A particle in a polyomino of 13 squares

· · A · · ·
· B C D E ·
· F · G H I
J K L M · ·

A to M are unit squares. Bound the lowest eigenvalue λ of the continuum −∇² in the lettered region, with ψ = 0 on its walls. Where is the coarse lower bound's slack?

Bounds are rounded outwards (lower ones down, upper ones up). Gaps come from the printed bounds.

Enlarging the region lowers λ, so the enclosing 6×4 box gives λ ≥ π²(1/36 + 1/16) ≥ 0.8910. Rounding it into a disc of the same area 13 also lowers it (Faber–Krahn), so λ ≥ 2.4048²π/13 ≥ 1.397. Along a wall-to-wall chord of length ℓ, the kinetic energy is at least π²/ℓ² per unit probability. Summed over the axis-parallel chords through a point, 1/ℓ² is 1/16 + 1/9 = 25/144 in B, D, K and M; 1/9 + 1/9 = 2/9 in G; 1/16 + 1/4 = 5/16 in C and E; 1/9 + 1/4 = 13/36 in H; 1/16 + 1 = 17/16 in J and L; 1/9 + 1 = 10/9 in F and I; and no less in A. So λ ≥ 25π²/144 ≥ 1.713.

The inscribed 2×2 rectangle DEGH gives λ ≤ π²/2 ≤ 4.935. A better trial state mixes the normalized ground states of four rectangles, each extended by zero: u₁ on DEGH (2×2, level 4.935), u₂ on BCDE (4×1, level 10.49), u₃ on DGM (1×3, level 10.97) and u₄ on GHI (3×1, level 10.97). Where they overlap, (∫uᵢuⱼ, ∫∇uᵢ·∇uⱼ) is (0.360, 1.12) for u₁u₂; (0.486, 1.74) for u₁u₃ and u₁u₄; (0.207, 0.356) for u₂u₃; (0.256, 0.563) for u₃u₄. These are rounded to the safe side, and ψ = 10u₁ + u₂ + u₃ + u₄ has ∫ψ² ≥ 130.566 and ∫|∇ψ|² ≤ 619.768, so λ ≤ 4.747.

Hersch's method gives each shared edge its own number p, and adds p∫ψ² over that edge to the energy on one side and −p∫ψ² on the other, which changes nothing in total. Each square then separates into intervals with these Robin coefficients at their ends (∞ at walls), and λ is at least the lowest square's level. The table gives each interval's two coefficients and its ground state, with rounded constants and coordinates measured within the square, and adds up the exact levels, each rounded down.

square | x ends: ground state | y ends: ground state | level ≥
A | (∞, ∞): sin(πx) | (−2.5, ∞): sinh(2.46(1−y)) | 9.86 − 6.08 = 3.78
B | (∞, −1.5): sinh(1.29x) | (2.3, ∞): sin(2.35(1−y)) | −1.66 + 5.50 = 3.84
C | (1.5, −1.3): sinh(1.28x + 1.3) | (∞, 2.5): sin(2.38y) | −1.66 + 5.66 = 4.00
D | (1.3, 0): cos(0.943(1−x)) | (0.3, ∞): sin(1.74(1−y)) | 0.88 + 3.03 = 3.91
E | (0, ∞): cos(πx/2) | (−0.5, ∞): sin(1.17(1−y)) | 2.46 + 1.35 = 3.81
F | (∞, ∞): sin(πx) | (−1.2, −2.3): cosh(2.41y − 0.55) | 9.86 − 5.83 = 4.03
G | (∞, 0.5): sin(1.84x) | (1.5, −0.3): sin(0.728y + 0.45) | 3.37 + 0.53 = 3.90
H | (−0.5, 2.5): sin(0.667(1−x) + 0.26) | (∞, 0.5): sin(1.84y) | 0.44 + 3.37 = 3.81
I | (−2.5, ∞): sinh(2.46(1−x)) | (∞, ∞): sin(πy) | −6.08 + 9.86 = 3.78
J | (∞, −2.5): sinh(2.46x) | (∞, ∞): sin(πy) | −6.08 + 9.86 = 3.78
K | (2.5, −0.9): sinh(0.654x + 0.27) | (∞, 1.2): sin(2.09y) | −0.43 + 4.37 = 3.94
L | (0.9, −2.4): cosh(2.42x + 0.39) | (∞, ∞): sin(πy) | −5.85 + 9.86 = 4.01
M | (2.4, ∞): sin(2.36(1−x)) | (∞, −1.5): sinh(1.29y) | 5.58 − 1.66 = 3.92

Hence λ ≥ 3.78, set by A, I and J. Subdividing tightens this. Each row below uses the optimal p on its grid for the lower bound, and Rayleigh–Ritz with piecewise biquadratic functions for the upper one. Graded parts grow as 1:3:5:… from both ends.

parts per side | numbers p | functions | lower | upper | gap/upper | time
1 | 14 | 28 | 3.87 | 4.39 | 12% | 6 ms
2 equal | 80 | 160 | 4.05 | 4.32 | 6.3% | 20 ms
4 equal | 368 | 736 | 4.17 | 4.29 | 2.8% | 50 ms
8 equal | 1568 | 3136 | 4.229 | 4.281 | 1.2% | 0.2 s
8 graded | 1568 | 3136 | 4.251 | 4.277 | 0.61% | 0.1 s
16 graded | 6464 | 12928 | 4.2686 | 4.2758 | 0.17% | 0.7 s

The certificate's 3.78 closes 81% of the gap between the chords' 1.713 and the upper bound 4.2758.

With undivided squares, the best p makes all 13 levels equal, and their Lagrange multipliers act as probabilities. On the best trial state the 13 inequalities have a total slack of 4.2758 − 3.87 ≈ 0.41. The shares, uncertified, are:

square | multiplier | trial probability | slack
G | 27.2% | 26.9% | 27.5%
H | 23.8% | 25.3% | 16.9%
D | 24.1% | 24.7% | 30.4%
E | 16.2% | 19.6% | 3.7%
C | 3.7% | 1.4% | 9.3%
M | 2.7% | 1.2% | 8.9%
I | 1.0% | 0.7% | 2.2%
A | 0.6% | 0.1% | 0.4%
the other five together | 0.7% | 0.1% | 0.7%